Onsager's bound for 9 ions in an anisotropic harmonic trap

9 classical point ions move in three dimensions: 6 of kind A (charge q = 1) and 3 of kind B (charge q = 8). A pair at distance r has the energy qq′/r, and the trap gives each particle q(2x² + 2y² + 3z²)/2. Enclose the lowest energy E₀.

Bounds are rounded outwards (lower ones down, upper ones up), and the balanced spring constants down. Gaps come from the printed bounds.

Onsager's idea is to smear each charge over a ball of radius a. By Newton's theorem that can only lower the repulsions, and it adds the self-energy 3q²/(5a). The result is a charged fluid, whose energy is convex in its density, so it can't lie below the fluid's equilibrium.

The fluid. A uniform ellipsoid with charge Q = 30 cancels the trap if its semi-axes have the product 3Q/7 = 90/7 and its depolarizing factors are 2/7, 2/7 and 3/7. The semi-axes X, Y, Z = 2.62763, 2.62763, 1.86217 balance spring constants of 1.99998, 1.99998, 2.99997, just below the true ones, which keeps the bound valid. Its energy is 0.9Q² R_F(X², Y², Z²) = 810 × 0.422450 ≈ 342.18, with Carlson's elliptic integral.

Smearing also raises a particle's trap energy by (7/10)qa². The two costs are least at a³ = (3/7)q, when the ball has the fluid's density, and then total 0.9q²/a. The table uses the unrounded a.
kind | a | cost each | cost in all
A | 0.7539 | 1.19372 | 7.16
B | 1.5079 | 38.19895 | 114.60
Subtracting 121.76 gives E₀ ≥ 220.42.

The best of 300 numerical descents gives 220.42 ≤ E₀ ≤ 223.17. Smearing adds 11.60 to each of its second moments Σqx², which the table compares with the fluid's.
axis | fluid's edge | farthest particle | fluid's moment | crystal's | smeared crystal's
x | 2.63 | 1.90 | 41.43 | 32.55 | 44.15
y | 2.63 | 1.62 | 41.43 | 31.98 | 43.58
z | 1.86 | 1.49 | 20.81 | 6.577 | 18.18

Overlapping balls account for 11.6% of the gap (uncertified, from unrounded values): 2 AA pairs within 1.51, the closest at 1.46 (under 0.1%); 14 AB pairs within 2.26, the closest at 1.95 (1.4%) and 3 BB pairs within 3.02, the closest at 2.30 (10.2%). The rest is the smeared crystal's energy above the fluid's. Relative to the correlation energy, 119.0, by which the crystal undercuts the 342.18 of the fluid, the gap is 2.3%. Other shapes, each at its best size, do no better:
smearing | lower bound | gap
hollow spheres | 214.34 | 7.4%
Gaussian clouds | 216.29 | 5.8%
balls of one radius, 1.414 | 216.18 | 5.9%

By the virial theorem the trap holds a third of E₀, so in any ground state its energy is between 73.47 and 74.39.